Energy bounds for the spin-½ XX chain with silver-mean bonds

An infinite chain has spins Sₙ of length ½ (ħ = 1). A bond of type A adds SˣₙSˣₙ₊₁ + SʸₙSʸₙ₊₁ to H, and one of type B adds 0.75 (SˣₙSˣₙ₊₁ + SʸₙSʸₙ₊₁). The letters are those of the infinite word that A → AAB, B → A generates. Bound the ground-state energy per site, e.

Bounds are rounded outwards (lower ones down, upper ones up). Gaps come from the printed bounds.

The word begins AABAABAAABAABAAABAABAABA. The letter counts transform by [[2, 1], [1, 0]], with leading eigenvalue 1 + √2, so A and B have frequencies √2/2 and (2 − √2)/2. Counting longer words in the substituted ones gives theirs likewise. Share each term equally among the windows of three spins that hold it. H is the sum of the windows' operators, so e is at least the mean of their lowest levels.

bonds | frequency | operator | lowest level
AA | −1 + √2 | 0.5 (Sˣ₁Sˣ₂ + Sʸ₁Sʸ₂) + 0.5 (Sˣ₂Sˣ₃ + Sʸ₂Sʸ₃) | −√2/4 ≈ −0.3536
AB | (2 − √2)/2 | 0.5 (Sˣ₁Sˣ₂ + Sʸ₁Sʸ₂) + 0.375 (Sˣ₂Sˣ₃ + Sʸ₂Sʸ₃) | −0.3125
BA | (2 − √2)/2 | 0.375 (Sˣ₁Sˣ₂ + Sʸ₁Sʸ₂) + 0.5 (Sˣ₂Sˣ₃ + Sʸ₂Sʸ₃) | −0.3125

So e ≥ −0.3296.

On five spins equal shares give −0.3181. Shares may depend on the word, if they still add up along the chain. These optimized and rounded ones do better:

bonds | frequency | operator | lowest level
AAAB | (−4 + 3√2)/2 | 0.24 (Sˣ₁Sˣ₂ + Sʸ₁Sʸ₂) + 0.42 (Sˣ₂Sˣ₃ + Sʸ₂Sʸ₃) + 0.54 (Sˣ₃Sˣ₄ + Sʸ₃Sʸ₄) + 0.25 (Sˣ₄Sˣ₅ + Sʸ₄Sʸ₅) | −0.4854
AABA | (2 − √2)/2 | 0.08 (Sˣ₁Sˣ₂ + Sʸ₁Sʸ₂) + 0.16 (Sˣ₂Sˣ₃ + Sʸ₂Sʸ₃) + 0.12 (Sˣ₃Sˣ₄ + Sʸ₃Sʸ₄) + 0.06 (Sˣ₄Sˣ₅ + Sʸ₄Sʸ₅) | −√197/100 ≈ −0.1404
ABAA | (2 − √2)/2 | 0.06 (Sˣ₁Sˣ₂ + Sʸ₁Sʸ₂) + 0.12 (Sˣ₂Sˣ₃ + Sʸ₂Sʸ₃) + 0.16 (Sˣ₃Sˣ₄ + Sʸ₃Sʸ₄) + 0.08 (Sˣ₄Sˣ₅ + Sʸ₄Sʸ₅) | −√197/100 ≈ −0.1404
BAAA | (−4 + 3√2)/2 | 0.26 (Sˣ₁Sˣ₂ + Sʸ₁Sʸ₂) + 0.54 (Sˣ₂Sˣ₃ + Sʸ₂Sʸ₃) + 0.42 (Sˣ₃Sˣ₄ + Sʸ₃Sʸ₄) + 0.24 (Sˣ₄Sˣ₅ + Sʸ₄Sʸ₅) | −0.4885
BAAB | 3 − 2√2 | 0.26 (Sˣ₁Sˣ₂ + Sʸ₁Sʸ₂) + 0.7 (Sˣ₂Sˣ₃ + Sʸ₂Sʸ₃) + 0.7 (Sˣ₃Sˣ₄ + Sʸ₃Sʸ₄) + 0.25 (Sˣ₄Sˣ₅ + Sʸ₄Sʸ₅) | −0.6387

So e ≥ −0.3100.

From above, cut the chain into blocks in symmetrized ground states, so that cut bonds average to zero. For example, open blocks have ground energies −0.500 for A, −0.375 for B, −1.118 for AAA, −1.008 for AAB and −1.068 for ABA. Optimized cuts give e ≤ −0.232 for blocks of up to 2 spins, −0.261 for 4, −0.272 for 6, −0.277 for 8, −0.283 for 10, −0.285 for 12 and −0.287 for 14. With up to six, the main blocks are AABAA (30% of the spins), AAABA (30%) and BAAA (15%). After 8 substitutions A and B become blocks of 1393 and 577 spins that tile the chain with the frequencies of A and B. On them, matrix-product states of bond dimension 16 have energies of at most −412.63 and −170.89, so the mean energy over the mean length gives e ≤ −0.2962.

In the optimized lower bounds below, each window may pass to the next any operator on their common spins, which can beat the shares printed above. A gap is the distance to −0.2962, as a fraction of |e| ≈ 0.2962.

spins | words | equal shares | gap | optimized | gap | time
3 | 3 | −0.3296 | 11% | −0.3296 | 11% | 0.1 s
4 | 4 | −0.347 | 17% | −0.329 | 11% | 0.2 s
5 | 5 | −0.3181 | 7.4% | −0.310 | 4.7% | 0.5 s
6 | 6 | −0.325 | 9.7% | −0.310 | 4.7% | 0.8 s
7 | 7 | −0.313 | 5.7% | −0.3038 | 2.6% | 7 s

Hence −0.3038 ≤ e ≤ −0.2962. The lower bound comes from the optimized windows of seven spins in this table, by a separate certificate that is not printed.